Testing the harmonic approximation for a sech-type well on the line

(a) A particle on the line has H = −d²/dx² + V with V = sech⁴x − 36 sech⁶x (ħ²/2m = 1). E₀ is its lowest energy. Let C be the estimate of E₀ from the harmonic approximation at the minimum of V. Prove or refute the claim E₀ ≥ C.
(b) As in (a), with V = 2 sech⁴x − 36 sech⁶x.
(c) As in (a), with V = 16 sech⁴x − 36 sech⁶x.

Bounds are rounded outwards (lower ones down, upper ones up), and in the proof C is rounded towards E₀. Gaps and percentages come from the rounded numbers as printed.

(a) The ground state has no node, so work among even states. Put y = sech²x ∈ (0, 1], so that y′ = −2y tanh x, tanh²x = 1 − y and V = y² − 36y³.

V is least at x = 0, where V ≈ −35 + 106x², a 1-dimensional oscillator. So C = −35 + √106 > −24.705.

The state ψ = (sech x)^a has ⟨yⁿ⁺¹⟩/⟨yⁿ⟩ = 2(a + n)/(2a + 2n + 1), and kinetic energy a²/(2a + 1). So ⟨H⟩ = a²/(2a + 1) + 4a(a + 1)/((2a + 1)(2a + 3)) − 288a(a + 1)(a + 2)/((2a + 1)(2a + 3)(2a + 5)), which has a minimum near a = 8.38, and a = 8 gives E₀ ≤ 64/17 + 288/323 − 69120/2261 = −58592/2261 < −25.914. That is less than C, so the claim is false.

A valid lower bound. For real W(x), integrating ‖ψ′ + Wψ‖² by parts gives H = A†A + U, with A = d/dx + W and U = V + W′ − W². As A†A ≥ 0, E₀ ≥ inf U, and a number lies under U if the difference can be written with no negative term. With W = ay tanh x, U = −2ay + (−a² + 3a + 1)y² + (a² − 36)y³, and inf U is largest near a = 8.83. For W = (26y/3) tanh x,
  W′ = 26y² − 52y/3 and W² = 676y²/9 − 676y³/9
  U = −52y/3 − 433y²/9 + 352y³/9
  U + 423/16 = 423/16 − 52y/3 − 433y²/9 + 352y³/9 = (352/9)y(y − 19/20)² + (1 − y)(5947/225 − 131y/5) + 23/3600 ≥ 0
so E₀ ≥ −423/16 > −26.438.

So −26.438 ≤ E₀ ≤ −25.914, a gap of 5.8% of the zero-point energy (9.06). Numerically (uncertified) E₀ ≈ −25.9358. On the same scale the lower bound misses it by 5.5%, and the upper by 0.24%. C ≈ −24.7044 lies above the numerical E₀ by 14% of that scale.

(b) Put y = sech²x ∈ (0, 1], so that y′ = −2y tanh x, tanh²x = 1 − y and V = 2y² − 36y³.

V is least at x = 0, where V ≈ −34 + 104x², a 1-dimensional oscillator. So C = −34 + √104 = 2√26 − 34 > −23.802.

The state ψ = (sech x)^a has ⟨yⁿ⁺¹⟩/⟨yⁿ⟩ = 2(a + n)/(2a + 2n + 1), and kinetic energy a²/(2a + 1). So ⟨H⟩ = a²/(2a + 1) + 8a(a + 1)/((2a + 1)(2a + 3)) − 288a(a + 1)(a + 2)/((2a + 1)(2a + 3)(2a + 5)), which has a minimum near a = 8.27, and a = 8 gives E₀ ≤ 64/17 + 576/323 − 69120/2261 = −3328/133 < −25.022. That is less than C, so the claim is false.

A valid lower bound. With W = (a + by) tanh x, U = −a² + (a² − 2ab + a − 2b)y + (2ab − b² + 3b + 2)y² + (b² − 36)y³, and inf U is largest near a = 4.06 and b = 4.89. For W = (81/20 + 49y/10) tanh x,
  W′ = 147y²/10 − 23y/4 and W² = 6561/400 + 1863y/80 − 392y²/25 − 2401y³/100
  U = −6561/400 − 2323y/80 + 1619y²/50 − 1199y³/100
  U + 5011/200 = (y − 5/6)²(79793/6600 − 1199y/100) + (27/88)(y − 247/270)² ≥ 0
so E₀ ≥ −5011/200 = −25.055.

So −25.055 ≤ E₀ ≤ −25.022, a gap of 0.37% of the zero-point energy (8.96). Numerically (uncertified) E₀ ≈ −25.0409. On the same scale the lower bound misses it by 0.16%, and the upper by 0.21%. C ≈ −23.8020 lies above the numerical E₀ by 14% of that scale.

(c) Put y = sech²x ∈ (0, 1], so that y′ = −2y tanh x, tanh²x = 1 − y and V = 16y² − 36y³.

V is least at x = 0, where V ≈ −20 + 76x², a 1-dimensional oscillator. So C = −20 + √76 = 2√19 − 20 > −11.283.

The state ψ = (sech x)^a has ⟨yⁿ⁺¹⟩/⟨yⁿ⟩ = 2(a + n)/(2a + 2n + 1), and kinetic energy a²/(2a + 1). So ⟨H⟩ = a²/(2a + 1) + 64a(a + 1)/((2a + 1)(2a + 3)) − 288a(a + 1)(a + 2)/((2a + 1)(2a + 3)(2a + 5)), which has a minimum near a = 6.49, and a = 13/2 gives E₀ ≤ 169/56 + 195/14 − 3315/112 = −1417/112 < −12.651. That is less than C, so the claim is false.

A valid lower bound. With W = (a + by) tanh x, U = −a² + (a² − 2ab + a − 2b)y + (2ab − b² + 3b + 16)y² + (b² − 36)y³, and inf U is largest near a = 2.32 and b = 4.98. For W = (23/10 + 5y) tanh x,
  W′ = 15y² − 77y/10 and W² = 529/100 + 1771y/100 + 2y² − 25y³
  U = −529/100 − 2541y/100 + 29y² − 11y³
  U + 127/10 = 741/100 − 2541y/100 + 29y² − 11y³ = (1 − y)[11(y − 9/11)² + 51/1100] ≥ 0
so E₀ ≥ −127/10 = −12.7.

So −12.700 ≤ E₀ ≤ −12.651, a gap of 0.67% of the zero-point energy (7.32). Numerically (uncertified) E₀ ≈ −12.6774. On the same scale the lower bound misses it by 0.31%, and the upper by 0.36%. C ≈ −11.2822 lies above the numerical E₀ by 19% of that scale.